Zero-point energy of ⁸⁸Sr⁸⁰Se from local energies

The ¹Σ⁺ state of ⁸⁸Sr⁸⁰Se, not rotating, is modelled in cm⁻¹ on the whole line by

H = −0.6806 d²/dx² + V, V = 23310y² + 600y³ + 500y⁴, y = 1 − e⁻ˣ < 1.

Here x = 1.3(r − 2.623) for a bond length r in Å, and the reduced mass 41.86 u gives the kinetic coefficient K = 0.6806. V was fitted to CCSD(T)/def2-TZVPP energies from 2.35 to 2.94 Å (rms error 2 cm⁻¹ about its unrounded minimum) and made to keep a single well outside that range; the rounded numbers define H.

Enclose the lowest eigenvalue E₀, and test the spectroscopic formulas for ⁸⁸Sr⁸⁰Se against it. All claims are about this model, not about experiment.

Bounds, including any figure marked "at least", are rounded outwards (lower ones down, upper ones up). Slacks and percentages come from the printed numbers.

Expanding, V = 23310(x² − 0.9743x³ + 0.5662x⁴ + …). Perturbation theory then gives levels Y₀₀ + ωₑ(v + ½) − ωₑxₑ(v + ½)², with ωₑ = 2√(0.6806·23310) = 251.9109843, ωₑxₑ = 0.6332692 and Dunham's constant Y₀₀ = 0.0031861.

A Morse curve D(y − η)² has levels (2v + 1)√(KD)(1 − η) − K(v + ½)². With D = 23134 and η = −5.5×10⁻⁵, V minus that curve is about −6.998×10⁻⁵ − 2.545y + 176y² + 600y³ + 500y⁴, which is at least −0.01 (lowest at y = 0.007). So

E₀ ≥ √(0.6806·23134)·1.000055 − 0.6806/4 − 0.01 ≥ 125.30.

For A = d/dx + W(y), H = K A†A + U with U = V − KW² + K(1 − y)dW/dy, so E₀ ≥ min U. A linear W repeats the Morse comparison. A term wy² in W would cancel the 600y³ at w ≈ 2.38, and keeps U bounded below for |w| < √(500/0.6806) = 27.1. Take

W = −0.48713 + 185.07y + 2.38y²,
U ≈ 125.79714 − 0.002519y − 2.827y² + 0.4369y³ + 496.1y⁴.

U has minima 125.79318 at y = −0.053 and 125.79304 at y = 0.053, so E₀ ≥ 125.7930. That removes 99% of the Morse bound's slack. It is still 0.0073 under the best upper bound below, 125.8003426. In an uncertified grid solution the discarded K⟨A†A⟩ accounts for under 10⁻⁵ cm⁻¹, and the rest is the mean of U above the bound.

From above, take φ = exp(−184.52x − 185e⁻ˣ). Integrating by parts, 370⟨yⁿ⁺¹⟩ = (0.96 − n)⟨yⁿ⟩ + n⟨yⁿ⁻¹⟩, so ⟨y⟩ = 0.002595, ⟨y²⟩ = 0.00270242221, ⟨y³⟩ = 6.4288×10⁻⁶ and ⟨y⁴⟩ = 2.18761×10⁻⁵. The kinetic energy is 0.6806·184.52/2, and

E₀ ≤ ⟨H⟩ ≈ 62.7921560 + 62.9934616 + 0.0038573 + 0.0109380, at most 125.800413.

The local energy Hφ/φ ≈ 125.754 − 5.036y + 16.46y² + 600y³ + 500y⁴ has variance σ² = 0.047115. Also V ≥ 23100y², which puts E₁ above 374.6. Temple's inequality, E₀ ≥ ⟨H⟩ − σ²/(E₁ − ⟨H⟩), then lowers ⟨H⟩ by 0.047115/(374.6 − 125.800413) ≈ 0.0001894, to E₀ ≥ 125.800223.

Now multiply φ by a polynomial F(y). Any positive ψ gives Barta's bound E₀ ≥ min Hψ/ψ, which is the factorization with W = −ψ′/ψ; a linear program chooses F for it. Temple's bound uses the F of lowest energy (Ritz's). Each slack is the distance below 125.8003426, relative to the anharmonic shift |E₀ − ωₑ/2| = 0.155.

degree ≤ | Barta | slack | Temple | slack | Ritz (upper) | time
0 | 33.89 | 59300% | 125.800223 | 0.077% | 125.800413 | 300 ms
2 | 125.44 | 232% | 125.80022 | 0.079% | 125.800402 | 400 ms
4 | 125.784 | 11% | 125.8003424 | 0.00013% | 125.8003426 | 400 ms
6 | 125.79996 | 0.25% | 125.8003425 | 6.5×10⁻⁵% | 125.8003426 | 700 ms
8 | 125.8003388 | 0.0025% | 125.8003425 | 6.5×10⁻⁵% | 125.8003426 | 1.4 s

Barta's certificate for degree ≤ 6 is F = 1 + 0.0071922y − 0.03349y² − 0.8134y³ − 1.114y⁴ − 0.76y⁵ + 1.72y⁶. Its local energy dips to 125.799964 at y = −0.100, 125.799962 at y = −0.007 and 125.799966 at y = 0.081, while φ has an rms width of 0.052 in y. Sturm's theorem shows that neither F nor (H − 125.79996)(Fφ)/φ has a root with y ≤ 1.

Barta's bound passes Temple's for φ alone at degree 8. For ⁸⁸Sr⁸⁰Se the best enclosure is 125.8003425 ≤ E₀ ≤ 125.8003426 cm⁻¹. Hence ωₑ/2 = 125.955 is too high by at least 0.15, ωₑ/2 − ωₑxₑ/4 = 125.79717 is too low by at least 0.0031 and ωₑ/2 − ωₑxₑ/4 + Y₀₀ = 125.8003610 is too high by at least 1.8×10⁻⁵.

Gaps and ratios use the printed bounds unless stated. Intermediate decimals and uncertified values are each rounded from full precision. The final lower bound is the table's at degree 6, and the worked certificates are lower rungs.